The mixture A₂B in a three-dimensional trap, with Coulomb forces

Two bosons A of mass 1 and one particle B of mass 2 move in ℝ³, each with p²/2m + ½mx² (ħ = ω = 1). A pair at distance r has V = 2.25/r for AA and V = 1.5/r for AB. E is the ground-state energy.

Bounds, including those on the pairs' levels, are rounded outwards (lower ones down, upper ones up). The gap and its percentage come from the printed numbers.

The total mass is 2 + 2 = 4. Post's identity makes H − 3/2 a sum of pair terms ½wp² + ½kr² + V, with k = mm′/4 and w = (m + m′)²/(4mm′). Bazley's projection certifies their levels.
pair | number | k | w | √(wk) | first order | level ≥
AA | 1 | 1/4 | 1 | 0.5000 | 0.7500 + 1.7952 | 2.0814
AB | 2 | 1/2 | 9/8 | 0.7500 | 1.1250 + 1.3820 | 2.2768
So E ≥ 1.5 + 2.0814 + 2 × 2.2768 = 8.1350.

The internal kinetic energy of A₂ can be reshared, since any normalized mix of pᵢ − P/N, pⱼ − P′/N′ and two species' relative momentum is conjugate to r, with P and P′ their total momenta. A share s from N bosons of total mass M gives like pairs w = 4s/M, and n unlike pairs √w = Σ√(s(N − 1)²/Mn) + √((M + M′)²/4MM′n). A gives 0.45 (was 1/2) to AA and 0.55 (was 1/2) to AB (0.30 s to optimize).
pair | w, rounded down | √(wk) | first order | level ≥
AA | 0.45 × 2 ≥ 0.90000 | 0.4743 | 0.7115 + 1.8432 | 2.0564
AB | [√(0.55 × 1/4) + √(1/2)]² ≥ 1.1619 | 0.7622 | 1.1433 + 1.3709 | 2.2898
Now E ≥ 1.5 + 2.0564 + 2 × 2.2898 = 8.1360.

From above take exp(−½Σar²), with a = 0.095 for AA and 0.33 for AB. A pair has ⟨r²⟩ = (3/2)R and ⟨1/r⟩ = 2/√(πR), where R is its resistance in a network of conductances a. Modes within A have stiffness 2 × 0.095 + 1 × 0.33 = 0.52. Energies are rounded up.
pair | R | (3/4)a(1/m + 1/m′) | (3/4)kR | ⟨V⟩ | all such pairs
AA | 2/0.52 ≈ 3.846 | 0.1425 | 0.7212 | 1.2946 | 2.1583
AB | (1/2)/0.52 + 1/0.6600 ≈ 2.47669 | 0.3713 | 0.9288 | 1.0756 | 4.7514
With the centre of mass, E ≤ 8.4097.

So 8.1360 ≤ E ≤ 8.4097. The gap 0.2737 is 7.9% of the trial state's Σ|⟨V⟩| = 3.45, and resharing gained little. Gaussians of the unrounded widths overshoot the reshared levels by totals of 0.1349 for AA and 0.1329 for AB, leaving 0.0059 for the trial state's extra kinetic energy and rounding.

Scaling every V gives:
V for AB | A's share to AB | Post | reshared | upper
0.3/r | 0.55 | 5.360 | 5.361 | 5.379
6/r | 0.51 | 15.237 | 15.237 | 16.813